Rydberg blockade on a 36-site patch of the kagome lattice, at detuning Δ = 1.5

36 atoms sit on a triangular grid of spacing 1 (dots are empty):
   .   .   1   .   2   .   .
 .   3   .   4   5   .   6   .
   .   7   .   8   .   9   .
10  11  12  13  14  15  16  17
   .   .  18   .  19   .   .
20  21  22  23  24  25  26  27
   .  28   .  29   .  30   .
 .  31   .  32  33   .  34   .
   .   .  35   .  36   .   .
A radius of 1.9 blockades 96 pairs. No such pair may be doubly excited. In units of half the Rabi frequency, H = −Σ σˣᵢ − Δk on the allowed configurations, where k counts excited atoms and Δ = 1.5. Bound the lowest energy E₀.

Bounds, including those on Hψ/ψ, ⟨k⟩ and the cliques' levels, are rounded outwards (lower ones down, upper ones up). Widths come from the printed bounds.

Keeping the blockade only inside the cliques {1,4,5}, {2,6}, {3,7,11}, {8,14,15}, {9,16,17}, {10,20}, {12,13,18}, {19,24,25}, {21,28,31}, {22,23,29}, {26,27,30}, {32,33,35}, {34,36} enlarges the space, which can only lower the energy. Each clique is then a superatom whose drive grows as √size, with lowest level −(1.5 + √(2.25 + 4×3))/2 > −2.638 and −(1.5 + √(2.25 + 4×2))/2 > −2.351, so E₀ ≥ −10×2.638 − 3×2.351 = −33.433.

Off-diagonal elements are ≤ 0, so E₀ ≥ min Hψ/ψ for any ψ > 0 (Barta). The N(k) configurations with k excitations leave at most F(k) atoms free to be excited. Take ψ = 0.88ᵏ. Then Hψ/ψ (last column) is lowest for an excited set that leaves the most free:
k | N | such a set | its free atoms | F | −k/0.88 − 1.5k − 0.88F ≥
0 | 1 | {} | {1…36} | 36 | −31.68
1 | 36 | {1} | {2,6…36} | 32 | −30.8
2 | 534 | {1,2} | {7…36} | 30 | −31.68
3 | 4294 | {1,2,10} | {8,9,12…19,21…36} | 26 | −30.79
4 | 20,730 | {1,2,20,31} | {7,8,9,11…19,22…27,29,30,32,33,34,36} | 24 | −31.67
5 | 62,964 | {1,2,7,20,31} | {8,9,14…19,22…27,29,30,32,33,34,36} | 20 | −30.79
6 | 122,834 | {1,2,20,27,31,34} | {7,8,9,11…16,18,19,22,23,24,25,29,32,33} | 18 | −31.66
7 | 154,428 | {1,2,7,8,9,20,31} | {18,19,22…27,29,30,32,33,34,36} | 14 | −30.78
8 | 123,438 | {1,2,7,8,9,20,27,31} | {18,19,22,23,24,25,29,32,33,34,36} | 11 | −30.78
9 | 60,596 | {1,2,7,8,9,20,27,31,34} | {18,19,22,23,24,25,29,32,33} | 9 | −31.65
10 | 17,154 | {1,2,7,8,9,18,19,20,27,31} | {29,32,33,34,36} | 5 | −30.77
11 | 2520 | {1,2,7,8,9,18,19,20,27,31,34} | {29,32,33} | 3 | −31.64
12 | 151 | {1,2,7,8,9,18,19,20,27,29,31,34} | {} | 0 | −31.64
So this ψ gives E₀ ≥ −31.68. From above, ψ = 1.2ᵏ weights the rows by N×1.44ᵏ, mostly k = 4 (1.1%), k = 5 (4.7%), k = 6 (13.2%), k = 7 (24.0%), k = 8 (27.6%), k = 9 (19.5%), k = 10 (7.9%) and k = 11 (1.7%). The unrounded weights give ⟨k⟩ ≥ 7.712, so E₀ ≤ −(1.5 + 2/1.2)⟨k⟩ ≤ −24.42.

Now let ψ be any function of k. Barta gives E₀ ≥ −31.13 if every ratio r(k) = ψ(k+1)/ψ(k) has F(k)r(k) ≤ 31.13 − 1.5k − k/r(k−1). Rounding each down:
  r(0) = 31.13/36 → 0.864
  r(1) = (31.13 − 1.5 − 1/0.864)/32 → 0.889
  r(2) = (31.13 − 3 − 2/0.889)/30 → 0.862
  r(3) = (31.13 − 4.5 − 3/0.862)/26 → 0.89
  r(4) = (31.13 − 6 − 4/0.89)/24 → 0.859
  r(5) = (31.13 − 7.5 − 5/0.859)/20 → 0.89
  r(6) = (31.13 − 9 − 6/0.89)/18 → 0.854
  r(7) = (31.13 − 10.5 − 7/0.854)/14 → 0.888
  r(8) = (31.13 − 12 − 8/0.888)/11 → 0.92
  r(9) = (31.13 − 13.5 − 9/0.92)/9 → 0.871
  r(10) = (31.13 − 15 − 10/0.871)/5 → 0.929
  r(11) = (31.13 − 16.5 − 11/0.929)/3 → 0.929
and finally 31.13 − 18 − 12/0.929 ≈ 0.21 ≥ 0. This is a tridiagonal eigenproblem with squared off-diagonals (k+1)F(k) = 36, 64, 90, 104, 120, 120, 126, 112, 99, 90, 55, 36. Rayleigh's upper bound replaces F(k) by its mean (k+1)N(k+1)/N(k), giving 36, 59.3, 72.4, 77.2, 75.9, 70.2, 61.6, 51.2, 39.8, 28.3, 17.8, 8.63.

Barta's and Rayleigh's bounds, each optimized separately, with parameters counted after symmetry and widths relative to the 8.0065 that driving provably gains below −18:
  ψ(k), from the two tridiagonal eigenvalues (12 parameters): [−31.1220, −24.5396], 82%
  a factor per excited atom (4 parameters, 1 s): [−31.6496, −24.6497], 87%
  × a function of k (15 parameters, 3 s): [−30.1144, −24.7422], 67%
  × a factor per free atom (19 parameters, 5 s): [−27.6452, −25.5228], 27%
  × pair factors at distance 2 in the blockade graph (36 parameters, 7 s): [−26.9654, −25.6665], 16%
  eigenvector (all 569,680 configurations, 5 s): [−26.0066, −26.0065]

Eigenvectors also give E₀ ≥ −23.9022 at Δ = 1.25 and −28.2678 at 1.75. By concavity in Δ, the ground state's ⟨k⟩ lies between 4(26.0065 − 23.9022) = 8.4172 and 4(28.2678 − 26.0065) = 9.0452.